²¹Ne in the d5/2–s1/2–d3/2 shell model with pairing and quadrupole forces, spin 5/2

²¹Ne is modelled as two protons and three neutrons outside an inert ¹⁶O core, in the finite basis of the orbits 0d5/2, 1s1/2 and 0d3/2 at ε = 0, 0.9 and 5.1 MeV. They interact only through isovector pairing of time-reversed states, with G = 0.8 MeV (so that a J = 0 pair in one orbit gains (j + ½)G), and the force −0.4 MeV·(r₁r₂/b²)² P₂(cos θ₁₂) between distinct nucleons, for oscillator orbitals of length b. Bound E, the lowest of the 400 levels with spin I = 5/2.

Bounds are rounded outwards (lower ones down, upper ones up). Gaps come from the printed numbers, and each set of other percentages is rounded to sum to 100%, counting any unlisted rest.

Diagonal elements of the interaction V, in MeV:
d5/2–d5/2, J = 0…5: −3.52, −0.74, −0.11, 0.46, 0.56, −0.40
d5/2–s1/2, J = 2, 3: 0.16, −0.80 (T = 0) and −0.16, 0.80 (T = 1)
d5/2–d3/2, J = 1…4: −0.87, 0.30, 0.43, −0.40 (T = 0) and −0.70, −0.08, 0.80, −0.16 (T = 1)
s1/2–s1/2, J = 0, 1: −0.80, 0
s1/2–d3/2, J = 1, 2: −0.80, −0.16 (T = 0) and 0.80, 0.16 (T = 1)
d3/2–d3/2, J = 0…3: −2.58, −0.20, 0.59, −0.20
Between J = 0 pairs in d5/2, s1/2, d3/2, V ≈ [−3.52, −2.77, −2.30; −2.77, −0.80, −2.26; −2.30, −2.26, −2.58].

Average over all determinants of protons (d5/2)², neutrons (d5/2)³. Pair counts times means of the unrounded V, isospin 0 then 1, are 3.5·(−0.160) + 6.5·0.064 for d5/2–d5/2. With Σε = 0, this centroid, taken without regard to spin, is −0.14.

H is the sum over 10 pairs of V + (ε₁ + ε₂)/4, whose lowest eigenvalues, with their (J, T), are at least −6.629 (0, 1), −1.965 (1, 0), −1.573 (3, 0) and −1.286 (2, 1). So E ≥ 10·(−6.629) ≥ −66.29. By Sasaki's bound one pair state holds at most (5 − 1)/2 = 2 pairs, so filling the multiplets gives E ≥ 6·(−6.629) + 4·(−1.965) ≥ −47.64.

Minimizing ⟨H⟩ over two-body density matrices that obey necessary conditions gives a lower bound. Coupled to good angular momentum, the matrix has 63 entries, with ⟨I²⟩ = 35/4 (which fixes the spin only on average) and ⟨T²⟩ ≥ 3/4. D, Q and G require ⟨O†O⟩ ≥ 0 for O = aa, a†a† and a†a, and T1 and T2 require ⟨O†O + OO†⟩ ≥ 0 for a†a†a† and a†a†a, in blocks labelled by the rank and isospin of O. Where a row's optimum clearly violates a block not yet imposed, one is named.
conditions | blocks, largest size | E ≥ | gap | violated eigenvalue | time
D | 10, 5 | −44.24 | 248% | G(1, 0): −0.96 | 30 ms
DQ | 20, 5 | −44.24 | 248% | G(1, 0): −0.96 | 70 ms
DG | 22, 8 | −19.61 | 54% | T2(1/2, 1/2): −0.087 | 90 ms
DQG | 32, 8 | −19.61 | 54% | T2(1/2, 1/2): −0.087 | 90 ms
+T1 | 45, 22 | −19.61 | 54% | T2(1/2, 1/2): −0.087 | 0.2 s
+T2 | 60, 66 | −16.14 | 26% | – | 1 s
From above, diagonalization (1,395 states, 70 ms) gives −12.80. So −16.14 ≤ E ≤ −12.80 MeV, with the lower bound from the +T2 row, whose own certificate isn't printed. Gaps to that upper bound are shares of 12.66 MeV, the trial state's gain below the centroid.

In the trial state, the DQG certificate's squares make up its gap of 6.81 MeV (G 73%, D 27%). Of its 12 G blocks, these matter most. Listed, from unrounded values, are the lowest eigenvalue at the DQ optimum, the MeV lost if the block is dropped, its squares' value in the trial state, and the main transitions in its leading square.
block | eigenvalue | loss | value | transitions
(1, 0) | −0.96 | 1.5 | 0.71 | 52% d3/2→d5/2, 31% d3/2→d3/2, 9% d5/2→d3/2
(3, 0) | −0.47 | 1.2 | 1.56 | 48% d5/2→d5/2, 19% d3/2→d5/2, 15% d5/2→s1/2
(2, 0) | −0.49 | 0.55 | 0.69 | 76% d3/2→s1/2, 19% s1/2→d3/2
(1, 1) | −0.29 | 0.35 | 1.20 | 50% d3/2→d5/2, 21% d5/2→d5/2, 18% s1/2→s1/2
(5, 0) | −0.20 | 0.11 | 0.58 | 100% d5/2→d5/2
(4, 0) | −0.25 | 0.050 | 0.22 | 82% d3/2→d5/2, 18% d5/2→d3/2

The orbits' occupations (uncertified), and the number of pairs in the fullest J = 0 isotriplet:
optimum | d5/2 | s1/2 | d3/2 | pairs
DQ | 2.98 | 1.27 | 0.75 | 6.73
DQG | 3.38 | 1.14 | 0.48 | 2.50
+T1 | 3.38 | 1.14 | 0.48 | 2.50
+T2 | 3.59 | 0.96 | 0.45 | 2.03
diagonalization | 3.60 | 1.09 | 0.31 | 1.62

The lowest level of each of these spins, with the same H, has these two lower bounds and upper bound:
I | DQG | +T2 | E ≤
1/2 | −20.66 | −17.48 | −11.31
3/2 | −20.29 | −17.02 | −12.21
5/2 | −19.61 | −16.14 | −12.80
7/2 | −18.59 | −14.84 | −9.73
9/2 | −17.11 | −13.05 | −8.67
11/2 | −15.17 | −10.77 | −5.61
13/2 | −12.63 | −7.97 | −5.00
These figures can't order I = 1/2, 3/2, 7/2 or 9/2 against I = 5/2. Above the I = 5/2 level, I = 11/2 lies at 2.03 to 10.53 and I = 13/2 lies at 4.83 to 11.14 MeV.